Is the CCSD density matrix that of any state? ClMgF with Mg–Cl at 4.4 Å, (8e, 8o)

The model geometry is linear, with these bond lengths in Å: Mg–F 1.75; Mg–Cl 2.19. From there Mg–Cl is set to 4.4 Å, the pieces moving rigidly. H is the Coulomb Hamiltonian of 8 electrons in the 8 natural orbitals of a ¹A₁ CASSCF/cc-pVDZ solution, with 15 inner orbitals (9 a₁, 3 b₁, 3 b₂) kept full. This finite model is defined by its integrals in double precision, and its lower bounds say nothing about the continuum.

Orbitals (C2v labels; main atomic weights; outer means beyond the valence shells):
1 (b₁), 2 (b₂): F 2pπ
3 (a₁): σ on F; F 2p 86%
4 (a₁): σ(Mg–Cl); Cl 3p 61%, Mg 3s 30%
5 (a₁): σ*(Mg–Cl); Mg 3s 46%, Cl 3p 39%
6 (b₁), 7 (b₂): outer F pπ
8 (a₁): outer F pσ

The determinant Φ with occupations |22220000⟩ lies at −758.4918 hartree. E is H's lowest singlet eigenvalue, in millihartree (mEh) from there, and −E will be called the correlation energy. Which positivity conditions do the CCSD moments break, and does that take the CCSD energy below E?

Energy bounds are rounded outwards (lower ones down, upper ones up), and the Hartree–Fock, MP2, CCSD and CCSD(T) energies towards E. The bounds' gaps, and the percentages that follow, come from the printed numbers.

⟨H⟩ is linear in the one- and two-electron density matrices (the moments), so its minimum under conditions that every state obeys is a lower bound, here certified in interval arithmetic. The minimizing moments are called the optimum. With annihilators a, occupations n = a†a and their total N, ⟨B†B⟩ ≥ 0 for any linear combination B of monomials aa (D), a†a† (Q) or a†a (G). For aaa (T1) or a†aa (T2), the three-electron terms cancel in ⟨B†B + BB†⟩ ≥ 0. The moments are spin-invariant, and obey the sum rules ⟨X(N − 8)⟩ = ⟨XS_z⟩ = 0 for X = 1 or a†a.

Full CI (492 ¹A₁ functions) gives a state Ψ with the leading weights |22220000⟩ 0.714, |22202000⟩ 0.257, |11220110⟩ 0.0042, |12120101⟩ 0.0038, |21120011⟩ 0.0038, |02220200⟩ 0.0025. Ψ proves E ≤ −179.632 and is numerically exact, so a lower bound's gap to that is its own slack. MP2, CCSD (iterated from the CISD amplitudes) and CCSD(T) are floating-point values for the same H, on the restricted Hartree–Fock solution that Φ relaxes to. Its HOMO–LUMO gap is 0.20 hartree. In mEh from Φ, it lies at −22.175, MP2 at −145.808, CCSD at −178.264 and CCSD(T) at −179.656.

The CCSD moments are symmetrized matrix elements between its left (Λ) and right states. They obey the sum rules and give its energy, but since the two states differ, squares need not be positive. Like the optima, they are uncertified. In this selection, n with no arrow counts both spins, and S is an orbital's spin.
rounded mean of | Ψ | CCSD | DQG+T1+T2 | DQG
n₁, n₂ | 1.981 | 1.981 | 1.981 | 1.978
n₃ | 1.980 | 1.981 | 1.980 | 1.979
n₄ | 1.471 | 1.480 | 1.471 | 1.471
n₅ | 0.530 | 0.521 | 0.530 | 0.533
n₆, n₇ | 0.019 | 0.019 | 0.019 | 0.020
n₈ | 0.019 | 0.018 | 0.019 | 0.020
a†₅↑a†₅↓a₄↓a₄↑ | −0.440 | −0.438 | −0.440 | −0.439
a†₆↑a†₆↓a₁↓a₁↑ | −0.059 | −0.059 | −0.060 | −0.061
a†₈↑a†₈↓a₃↓a₃↑ | −0.059 | −0.058 | −0.059 | −0.060
S₁·S₆ | −0.008 | −0.008 | −0.008 | −0.008
S₃·S₈ | −0.007 | −0.007 | −0.007 | −0.007

An eigenvalue is the least value of a condition's mean square over B with coefficients of norm 1. For the CCSD moments:
condition | eigenvalue | its operator B
D | −0.00044 | 0.57 a₈↓a₅↑ − 0.57 a₈↑a₅↓ − 0.29 a₅↓a₅↑ − 0.27 a₅↓a₄↑ + 0.27 a₅↑a₄↓ + …
Q | −0.00030 | 0.64 a†₃↑a†₄↓ − 0.64 a†₃↓a†₄↑ − 0.22 a†₃↑a†₃↓ − 0.21 a†₄↑a†₄↓ + 0.20 a†₄↑a†₅↓ + …
G | −0.00062 | 0.48 a†₃↑a₅↑ + 0.48 a†₃↓a₅↓ + 0.34 a†₄↑a₈↑ + 0.34 a†₄↓a₈↓ − 0.20 a†₃↑a₈↑ + …
T1 | −0.00018 | 0.51 a₅↓a₄↑a₃↑ − 0.50 a₅↑a₄↓a₃↑ + 0.35 a₈↑a₅↓a₄↑ − 0.31 a₈↑a₅↑a₄↓ − 0.28 a₅↑a₄↓a₄↑ + …
T2 | −0.0036 | 0.54 a†₄↓a₅↓a₅↑ − 0.47 n₅↑a₄↑ − 0.45 n₅↓a₄↑ + 0.32 n₄↓a₄↑ − 0.16 n₈↑a₄↑ + …

CCSD violates D, for example on orbitals 5 [σ*(Mg–Cl)] and 8 [outer F pσ]. For B = a₈↑a₅↑, B†B = n₅↑n₈↑ has the mean 0.00245 in Ψ, but −0.00020 in CCSD.

CCSD violates T1, for example on orbitals 3 [σ on F], 4 [σ(Mg–Cl)], 5 [σ*(Mg–Cl)] and 8 [outer F pσ]. Take B₁ = a₈↓a₄↑a₃↑, B₂ = a₅↓a₄↑a₃↑ and B₃ = a₅↓a₅↑a₄↑ (braces are anticommutators).
rounded mean of | Ψ | CCSD
{B₁†, B₁} = n₃↑n₄↑n₈↓ + (1−n₃↑)(1−n₄↑)(1−n₈↓) = 1 − n₃↑ − n₄↑ − n₈↓ + n₃↑n₄↑ + n₃↑n₈↓ + n₄↑n₈↓ | 0.00532 | 0.00528
{B₂†, B₂} = n₃↑n₄↑n₅↓ + (1−n₃↑)(1−n₄↑)(1−n₅↓) | 0.00030 | 0.00025
{B₃†, B₃} = n₄↑n₅↑n₅↓ + (1−n₄↑)(1−n₅↑)(1−n₅↓) | 0.00017 | 0.00012
{B₁†, B₂} = [n₃↑n₄↑ − (1−n₃↑)(1−n₄↑)]a†₈↓a₅↓ = −(1 − n₃↑ − n₄↑)a†₈↓a₅↓ | 0.00103 | 0.00113
{B₁†, B₃} = −[n₄↑ + (1−n₄↑)]a†₃↑a†₈↓a₅↓a₅↑ = −a†₃↑a†₈↓a₅↓a₅↑ | 0.00008 | 0.00000
{B₂†, B₃} = −[n₄↑n₅↓ − (1−n₄↑)(1−n₅↓)]a†₃↑a₅↑ = (1 − n₄↑ − n₅↓)a†₃↑a₅↑ | 0.00000 | −0.00012
For B = B₁ − 4B₂ − 3B₃, the last column gives ⟨B†B + BB†⟩ = 0.00528 + 16×0.00025 + 9×0.00012 − 8×0.00113 − 6×0.00000 − 24×0.00012 = −0.00156, against 0.00293 in Ψ.

CCSD violates T2, for example on orbitals 4 [σ(Mg–Cl)], 5 [σ*(Mg–Cl)] and 6 [outer F pπ]. Take B₁ = a†₄↓a₅↓a₅↑, B₂ = n₄↓a₄↑, B₃ = n₅↓a₄↑ and B₄ = n₆↓a₄↑, with {B₁†, B₄} = 0.
rounded mean of | Ψ | CCSD
{B₁†, B₁} = (1−n₄↓)n₅↑n₅↓ + n₄↓(1−n₅↑)(1−n₅↓) = n₄↓ − n₄↓n₅↑ − n₄↓n₅↓ + n₅↑n₅↓ | 0.99881 | 0.99899
{B₂†, B₂} = n₄↑n₄↓ + (1−n₄↑)n₄↓ | 0.73561 | 0.74007
{B₃†, B₃} = n₄↑n₅↓ + (1−n₄↑)n₅↓ | 0.26478 | 0.26025
{B₄†, B₄} = n₄↑n₆↓ + (1−n₄↑)n₆↓ | 0.00962 | 0.00932
{B₁†, B₂} = a†₅↑a†₅↓a₄↓a†₄↓a₄↓a₄↑ = a†₅↑a†₅↓a₄↓a₄↑ | −0.44044 | −0.43817
{B₁†, B₃} = a†₅↓a₅↓a₄↑a†₅↑a†₅↓a₄↓ = −a†₅↑a†₅↓a₄↓a₄↑ | 0.44044 | 0.43817
{B₂†, B₃} = n₄↑n₄↓n₅↓ + (1−n₄↑)n₄↓n₅↓ = n₄↓n₅↓ | 0.00054 | 0.00044
{B₂†, B₄} = n₄↑n₄↓n₆↓ + (1−n₄↑)n₄↓n₆↓ = n₄↓n₆↓ | 0.00708 | 0.00952
{B₃†, B₄} = n₄↑n₅↓n₆↓ + (1−n₄↑)n₅↓n₆↓ = n₅↓n₆↓ | 0.00258 | −0.00018
For B = 7B₁ + 4B₂ − 12B₃ − 4B₄, the last column gives ⟨B†B + BB†⟩ = 49×0.99899 + 16×0.74007 + 144×0.26025 + 16×0.00932 − 56×0.43817 − 168×0.43817 − 96×0.00044 − 32×0.00952 − 96×0.00018 = −0.09749, against 0.30441 in Ψ.

The lower bounds L are:
conditions | L | gap over −E | seconds
DQ | −906.002 | 404% | 0.1
DQG | −182.644 | 1.7% | 0.1
DQG+T1 | −181.184 | 0.86% | 0.4
DQG+T1+T2 | −179.862 | 0.13% | 2.6
Each comes with an identity ⟨H⟩ − L = a sum of squares, which holds for any moments that obey the sum rules. Split by condition, the certificates found give, in mEh:
certificate | moments | D | Q | G | T1 | T2 | rounding | ⟨H⟩ − L
DQ | Ψ | 308.789 | 417.579 | – | – | – | 0.002 | 726.370
DQ | CCSD | 305.184 | 422.554 | – | – | – | 0.000 | 727.738
DQG | Ψ | 0.432 | 0.182 | 2.397 | – | – | 0.001 | 3.012
DQG | CCSD | 0.361 | 0.139 | 3.880 | – | – | 0.000 | 4.380
DQG+T1 | Ψ | 0.077 | 0.036 | 1.214 | 0.225 | – | 0.000 | 1.552
DQG+T1 | CCSD | −0.006 | 0.053 | 2.579 | 0.294 | – | 0.000 | 2.920
DQG+T1+T2 | Ψ | 0.000 | 0.000 | 0.141 | 0.000 | 0.087 | 0.002 | 0.230
DQG+T1+T2 | CCSD | 0.000 | 0.029 | 0.737 | 0.014 | 0.819 | −0.001 | 1.598

CCSD is at least 1.368 mEh above E (about 0.76% of −E), although no state has its moments. CCSD(T) lies within the last pair of printed bounds, which do not say on which side of E it is. MP2 is at least 33.824 mEh above E (about 19% of −E).